Building a superpotential for a string-breaking potential for bottom–charm mesons, one function at a time

In the continuum in three dimensions, H = −0.4∇² + V(r), in GeV and GeV⁻¹, for a reduced mass of 1.25, with V(r) = −0.5/r + 2(1 − e^(−0.1r)). Bound the lowest level E with ℓ = 2 and with ℓ = 4 by factorizing H. Errors are relative to the binding energy below V(∞) = 2.

Bounds are rounded outwards (lower ones down, upper ones up). Errors come from the printed numbers, unless stated otherwise; those marked "under" are worst cases, rounded up.

For ℓ = 2 and any φ(r), let A = d/dr − 3/r + φ. On reduced radial functions H = 0.4A†A + L, where L = V + 0.4(φ′ + 6φ/r − φ²), so E ≥ inf L (Barta), as A†A ≥ 0. If the solution of Au = 0 has a finite norm and energy, it gives the upper bound ⟨L⟩. Maximizing inf L is a convex problem. Of 27 candidate terms, each step adds the one that does best and can be rounded and proved in interval arithmetic, with near ties going to the shorter formula. A few of the others, picked by rank, are compared with it, using unrounded and uncertified optima. The tables give each step's bounds, L at a few radii, and the time to round and prove the lower bound. Errors are measured from the middle of the node count's interval.

1. Alone, a constant leaves an error of 4.4%. Using 1/(10 + r) instead would make it 1.5 times as large, and using e^(−0.1r) instead would make it 1.7 times as large. With φ = 0.9, L = 1.66/r + 1.676 − 2e^(−0.1r) ≥ 0.74, tightest at r ≈ 3.4. Here u = r³ exp(−0.9r).
2. Adding e^(−0.2r) removes 99% of the error. That gain would be 98% as large with r/(100 + r²), 94% with r/√(25 + r²) and under 1% with 1/r. With φ = 1.503 − 1.2719e^(−0.2r), L = 3.1072/r + 1.0963964 − 2e^(−0.1r) − 3.05256e^(−0.2r)/r + 1.63108456e^(−0.2r) − 0.647091844e^(−0.4r) ≥ 0.79188, tightest at r ≈ 1.7 and 4.1. Here u = r³ exp(−1.503r − 6.3595e^(−0.2r)).
3. Adding r/√(25 + r²) removes 61% of the error. That gain would be 86% as large with e^(−0.1r), 75% with r/(25 + r²) and 20% with 1/r. With φ = 1.8 − 1.569e^(−0.2r) − 0.2587r/√(25 + r²), L = 3.82/r + 0.704 − 2e^(−0.1r) − 3.7656e^(−0.2r)/r + 2.38488e^(−0.2r) − 0.72436/√(25 + r²) + 0.372528r/√(25 + r²) − 0.9847044e^(−0.4r) − 0.32472024r e^(−0.2r)/√(25 + r²) − 0.026770276r²/(25 + r²) + 0.10348r²/(25 + r²)^(3/2) ≥ 0.79235, tightest at r ≈ 2.4 and 4.7.
4. Adding r e^(−0.01r²) removes 80% of the error. That gain would be 85% as large with r/(100 + r²). With φ = 1.87 − 1.6475e^(−0.2r) − 0.198r/√(25 + r²) − 0.021189r e^(−0.01r²), φ′ = 0.3295e^(−0.2r) − 4.95/(25 + r²)^(3/2) + 0.00042378(r² − 50)e^(−0.01r²) and L ≥ 0.792588, tightest at r ≈ 2.4 and 4.8.
5. Adding r e^(−0.1r) removes 95% of the error. That gain would be 98% as large with e^(−0.5r). With φ = 1.78 − 1.56722e^(−0.2r) − 0.32r/√(25 + r²) − 0.030314r e^(−0.01r²) + 0.0601024r e^(−0.1r), φ′ = 0.313444e^(−0.2r) − 8/(25 + r²)^(3/2) + 0.00060628(r² − 50)e^(−0.01r²) + 0.00601024(10 − r)e^(−0.1r) and L ≥ 0.7926453, tightest at r ≈ 1.6, 3.0 and 5.1.

A validated node count gives 0.79264819 < E < 0.79264820.
step | lower | error | upper | error | L(1) | L(2.6) | L(3.7) | L(5) | L(7) | time
1 | 0.74 | 4.4% | 0.805 | 1.0% | 1.526 | 0.772 | 0.743 | 0.795 | 0.920 | 6 ms
2 | 0.79188 | 0.064% | 0.792661 | 0.0011% | 0.79636 | 0.79236 | 0.79200 | 0.79265 | 0.80245 | 30 ms
3 | 0.79235 | 0.025% | 0.7926500 | 0.00015% | 0.80243 | 0.79237 | 0.79249 | 0.79240 | 0.79613 | 50 ms
4 | 0.792588 | 0.0050% | 0.792648244 | 4.1×10⁻⁶% | 0.79714 | 0.792593 | 0.792623 | 0.792590 | 0.792813 | 90 ms
5 | 0.7926453 | 0.00024% | 0.792648197 | under 6×10⁻⁷% | 0.792926 | 0.7926472 | 0.7926471 | 0.7926454 | 0.7926539 | 0.2 s

Refitting without one term multiplies the final unrounded error by 700 (a constant), 610 (e^(−0.2r)), 130 (r/√(25 + r²)), 91 (r e^(−0.01r²)) and 21 (r e^(−0.1r)). At step 5 the dual optimum (uncertified), the lowest-energy distribution that these terms can't rule out, puts probabilities 0.073, 0.539, 0.376 and 0.012 at r ≈ 1.63, 3.09, 4.97 and 8.04. Its ⟨r⟩ ≈ 3.75 and ⟨V⟩ ≈ 0.468 compare with the true 3.75 and 0.468.

For ℓ = 4, L = V + 0.4(φ′ + 10φ/r − φ²).

1. Alone, a constant leaves an error of 4.3%. Using 1/(20 + r) instead would make it 1.4 times as large, and using e^(−0.05r) instead would make it 1.5 times as large. With φ = 0.9, L = 3.1/r + 1.676 − 2e^(−0.1r) ≥ 1.082, tightest at r ≈ 5.1. Here u = r⁵ exp(−0.9r).
2. Adding r e^(−0.05r) removes 96% of the error. That gain would be 98% as large with r e^(−0.0025r²). With φ = 0.31 + 0.1519r e^(−0.05r), L = 0.74/r + 1.96156 + 0.66836e^(−0.05r) − 0.0407092r e^(−0.05r) − 2e^(−0.1r) − 0.009229444r²e^(−0.1r) ≥ 1.1185, tightest at r ≈ 5.0 and 11. Here u = r⁵ exp(−0.31r + 60.76e^(−0.05r) + 3.038r e^(−0.05r)).
3. Adding r/(25 + r²) removes 98% of the error. That gain would be 98% as large with 1/(5 + r). With φ = 0.173 + 0.16103r e^(−0.05r) + 0.9536r/(25 + r²), L = 0.192/r + 1.9880284 + 0.708532e^(−0.05r) − 0.025507152r e^(−0.05r) − 2e^(−0.1r) − 0.01037226436r²e^(−0.1r) + 4.19584/(25 + r²) − 0.13197824r/(25 + r²) − 0.1228465664r²e^(−0.05r)/(25 + r²) − 1.126621184r²/(25 + r²)² ≥ 1.120185, tightest at r ≈ 5.2 and 7.1.

A validated node count gives 1.120212253 < E < 1.120212255.
step | lower | error | upper | error | L(3) | L(4.2) | L(5.6) | L(7.1) | L(10) | time
1 | 1.082 | 4.3% | 1.131 | 1.2% | 1.228 | 1.100 | 1.087 | 1.129 | 1.250 | 8 ms
2 | 1.1185 | 0.19% | 1.120249 | 0.0042% | 1.1352 | 1.1199 | 1.1188 | 1.1197 | 1.1187 | 30 ms
3 | 1.120185 | 0.0031% | 1.120212338 | 9.5×10⁻⁶% | 1.120215 | 1.120195 | 1.120187 | 1.120186 | 1.121123 | 90 ms

At step 3 the dual optimum (uncertified), the lowest-energy distribution that these terms can't rule out, puts probabilities 0.14, 0.46 and 0.40 at r ≈ 3.4, 5.0 and 7.2. Its ⟨r⟩ ≈ 5.66 and ⟨V⟩ ≈ 0.759 compare with the true 5.66 and 0.760.

These factorizations alone put the excitation energy between 0.327536 and 0.327568.